Temple and Schur bounds for Ni₃Cu as a three-armed star

Site 1 is Cu²⁺ (s = 1/2); sites 2, 3, 4 are Ni²⁺ (s = 1). H = Σ J Sᵢ·Sⱼ over 3 bonds (model values, cm⁻¹):
J = 20 on 1–2, 1–4
J = 15 on 1–3
Bound E(S), the lowest energy of total spin S, and find the ground state's spin.

Bounds are rounded outwards (lower ones down, upper ones up), and the squared elements w and the terms of Schur's sum are rounded up. Errors and differences come from the printed numbers.

With S(…) summing spins, H is H₀ = 20 S₁·S(2,3,4) plus V = −5 S₁·S₃. If S(2,4) and S(2,3,4) have spins a and b, H₀ has Kambe's levels ε = −10 b(b+1) + 10 S(S+1) − 7.5. Also −5 S₁·S₃ ≥ −5×(1/2)×1 = −2.5.

By Weyl, a sector's nth level is at least its nth ε − 2.5; ρ is this bound for n = 2. Its first Kambe state has ⟨H⟩ = η ≥ E, where each bond of V adds J × projection factors × the dot product of the groups it joins. V's squared elements w to other states follow from 6j symbols, and only nonzero ones are listed. Temple gives E ≥ η − Σw/(ρ − η) if η < ρ. The Schur complement gives E ≥ L if L < ρ and Σ w/(ε − 2.5 − L) ≤ η − L.

S = 5/2, 3 multiplets: (a, b) = (2, 3) at ε = −40, (1, 2) at 20, (2, 2) at 20.
  η = −40 − 5×(1/3)×(−2) = −110/3, between −36.66667 and −36.66666, and ρ = 17.5.
  To (2, 2) at 20: w = 5²×7/18 < 9.7223
  Temple: E ≥ −36.66667 − 9.7223/54.16666 ≥ −36.8462.
  Schur: L = −36.8456 works, as 9.7223/54.3456 ≤ 0.1789 ≤ 0.17893.

S = 3/2, 5 multiplets: (a, b) = (1, 2) at ε = −30, (2, 2) at −30, (0, 1) at 10, (1, 1) at 10, …
  η = −30 − 5×(1/2)×(−3/2) = −26.25. The lowest ε is degenerate, so Weyl's E ≥ −32.5 stands.

Diagonalization certifies −36.8403 ≤ E(5/2) ≤ −36.8402. Errors from that upper end, relative to η − E ≈ −36.66666 + 36.8402 = 0.17354, with Schur and Ritz keeping the lowest Kambe states exactly:
  Weyl: ≥ −42.5 (3261%)
  Temple: ≥ −36.8462 (3.5%)
  1 state: ≥ −36.8456 (3.1%), ≤ −36.66666 (100%)

For other spins Weyl gives E(1/2) ≥ −22.5 from (0, 1), E(7/2) ≥ 27.5 from (2, 3). So S = 5/2 is lowest, by between −32.5 + 36.8402 = 4.3402 and −26.25 + 36.8403 = 10.5903 cm⁻¹.